Shifting the density of three strictly correlated atoms on 11 sites of a triangular lattice

A finite lattice model has three atoms, at most one per site. Along two unit vectors at 60°, the sites are A (4,0), B (4,1), C (0,2), D (3,2), E (5,2), F (1,3), G (2,3), H (3,3), J (4,3), K (2,4), L (3,4):

        A
         B
  C     D   E
     F G H J
        K L

The soft-core pair energy 200/(1 + r⁶/64) is rounded to w = 197, 141, 100, 31, 16, 7, 6, 2, 1, 1 at squared distances r² = 1, 3, 4, 7, 9, 12, 13, 19, 21, 25. For 0 ≤ x ≤ 0.6 the mean occupations are ρ = A x, B 0.3, C x, D 0.6 − x, E 0.1, F 0.2, G 0.5, H 0.6 − x, J 0.2, K 0.3, L 0.2. A plan is a mixture of configurations (lists of occupied sites) with these means, and V(x) is the least mean repulsion of any plan.

The pair energies are
    B C   D   E   F   G   H   J   K   L
A 197 7 141  31  16  31  31  16   7   6
B     6 197 141  31 100 141 100  31  31
C        16   1 141  31   6   1   7   2
D           100 141 197 197 141 141 100
E                 6  31 141 197  31 100
F                   197 100  16 141  31
G                       197 100 197 141
H                           197 197 197
J                               141 197
K                                   197

Lower bounds. For a potential u on the sites, let c be the least of repulsion minus summed u over the 165 configurations. Averaging over a plan gives V(x) ≥ c + Σ u_i ρ_i(x), a line of slope u_A + u_C − u_D − u_H. Each u below is optimal at the stated x, and a configuration that attains c is in brackets.
1. At x = 0, u = (53, 219, 0, 385, 163, 206, 372, 426, 273, 316, 260) has c = 259 − 851 = −592 (AGH) and Σuρ = 997.2 − 758x, so V ≥ 405.2 − 758x.
2. At x = 0.6, u = (30, 70, 0, 190, 24, 103, 215, 190, 78, 150, 96) has c = 69 − 245 = −176 (ACG) and Σuρ = 459.3 − 350x, so V ≥ 283.3 − 350x.
3. Lines 1 and 2 cross at x ≈ 0.30, where u = (53, 177, 0, 344, 108, 188, 331, 362, 250, 307, 215) has c = 259 − 746 = −487 (AGH) and Σuρ = 875.7 − 653x, so V ≥ 388.7 − 653x.
4. Lines 1 and 3 cross at x ≈ 0.16, where u = (53, 187, 0, 353, 118, 161, 340, 381, 260, 316, 260) has c = 259 − 774 = −515 (AGH) and Σuρ = 909.3 − 681x, so V ≥ 394.3 − 681x.
5. Lines 2 and 3 cross at x ≈ 0.35, where u = (29, 153, 0, 273, 84, 126.5, 284, 259, 147, 204, 126.5) has c = 259 − 572 = −313 (AGH) and Σuρ = 656.7 − 503x, so V ≥ 343.7 − 503x.
6. Lines 1 and 4 cross at x ≈ 0.14, where u = (53, 219, 0, 385, 150, 193, 372, 413, 260, 316, 260) has c = 259 − 838 = −579 (AGH) and Σuρ = 982.9 − 745x, so V ≥ 403.9 − 745x.
7. Lines 2 and 5 cross at x ≈ 0.39, where u = (29, 145, 0, 265, 84, 122.5, 276, 251, 139, 196, 122.5) has c = 259 − 556 = −297 (AGH) and Σuρ = 635.1 − 487x, so V ≥ 338.1 − 487x.

Upper bounds. At both ends, and wherever the highest line changes, a plan attains it:
x = 0: 0.2 BFL + 0.2 DGH + 0.2 DGJ + 0.2 DHK + 0.1 BHK + 0.1 EGH costs 0.2·93 + 0.2·591 + 0.2·438 + 0.2·535 + 0.1·369 + 0.1·369 = 405.2.
Lines 1 and 6, x = 1.3/13 = 0.1: 0.2 BFL + 0.2 DGJ + 0.1 AGH + 0.1 BHK + 0.1 CDH + 0.1 DGH + 0.1 DHK + 0.1 EGK costs 0.2·93 + 0.2·438 + 0.1·259 + 0.1·369 + 0.1·219 + 0.1·591 + 0.1·535 + 0.1·259 = 329.4.
Lines 6 and 4, x = 9.6/64 = 0.15: 0.2 BFL + 0.2 DGJ + 0.15 AGH + 0.15 CDH + 0.1 DHK + 0.1 EGK + 0.05 BGK + 0.05 BHK costs 0.2·93 + 0.2·438 + 0.15·259 + 0.15·219 + 0.1·535 + 0.1·259 + 0.05·328 + 0.05·369 = 292.15.
Lines 4 and 3, x = 5.6/28 = 0.2: 0.2 BFL + 0.2 CDH + 0.2 DGJ + 0.1 AGH + 0.1 AHK + 0.1 BGK + 0.1 EGK costs 0.2·93 + 0.2·219 + 0.2·438 + 0.1·259 + 0.1·235 + 0.1·328 + 0.1·259 = 258.1.
Lines 3 and 5, x = 45/150 = 0.3: 0.2 AGJ + 0.2 BFL + 0.2 CDH + 0.1 AGH + 0.1 BGK + 0.1 CDK + 0.1 EGK costs 0.2·147 + 0.2·93 + 0.2·219 + 0.1·259 + 0.1·328 + 0.1·164 + 0.1·259 = 192.8.
Lines 5 and 7, x = 5.6/16 = 0.35: 0.2 AGJ + 0.2 BFL + 0.15 AGH + 0.1 BCK + 0.1 CDH + 0.1 CDK + 0.1 EGK + 0.05 CDG costs 0.2·147 + 0.2·93 + 0.15·259 + 0.1·44 + 0.1·219 + 0.1·164 + 0.1·259 + 0.05·244 = 167.65.
Lines 7 and 2, x = 54.8/137 = 0.4: 0.2 AGH + 0.2 AGJ + 0.2 BFL + 0.2 CDK + 0.1 BCK + 0.1 CEG costs 0.2·259 + 0.2·147 + 0.2·93 + 0.2·164 + 0.1·44 + 0.1·63 = 143.3.
x = 0.6: 0.3 BCK + 0.2 ACG + 0.2 AFL + 0.2 AGJ + 0.1 CEG costs 0.3·44 + 0.2·69 + 0.2·53 + 0.2·147 + 0.1·63 = 73.3.
Mixing neighbouring plans attains it in between, so V is exact throughout. Its greatest sag below its end-to-end chord is 46.45, and relative to that the largest gap was 32% with 2 lines, 15% with 3 or 4 and 1.5% with 5 or 6.

At a kink two potentials are optimal, so their difference stops a combination of counts n from fluctuating:
x | slope | in every optimal plan
0.1 | −758 → −745 | n(EFHJ) = 1
0.15 | −745 → −681 | n(ACJKL) = 1
0.2 | −681 → −653 | 37n(F) + 10n(AC) + n(DGK) − 9n(H) − 35n(L) = 2, and also n(BEHJ) = 1
0.3 | −653 → −503 | 206n(C) + 158n(ABE) + 112n(G) + 83n(F) + 64n(D) + 29n(L) = 270, and also n(CFG) = 1
0.35 | −503 → −487 | 2n(ACE) + n(FL) = 2
0.4 | −487 → −350 | 124n(A) + 122n(C) + 83n(F) + 69n(L) + 30n(K) + 2n(E) − 28n(BD) = 124, and also n(ACF) = 1
For any bias b between −653 and −503, V(x) − bx is least at x = 0.3.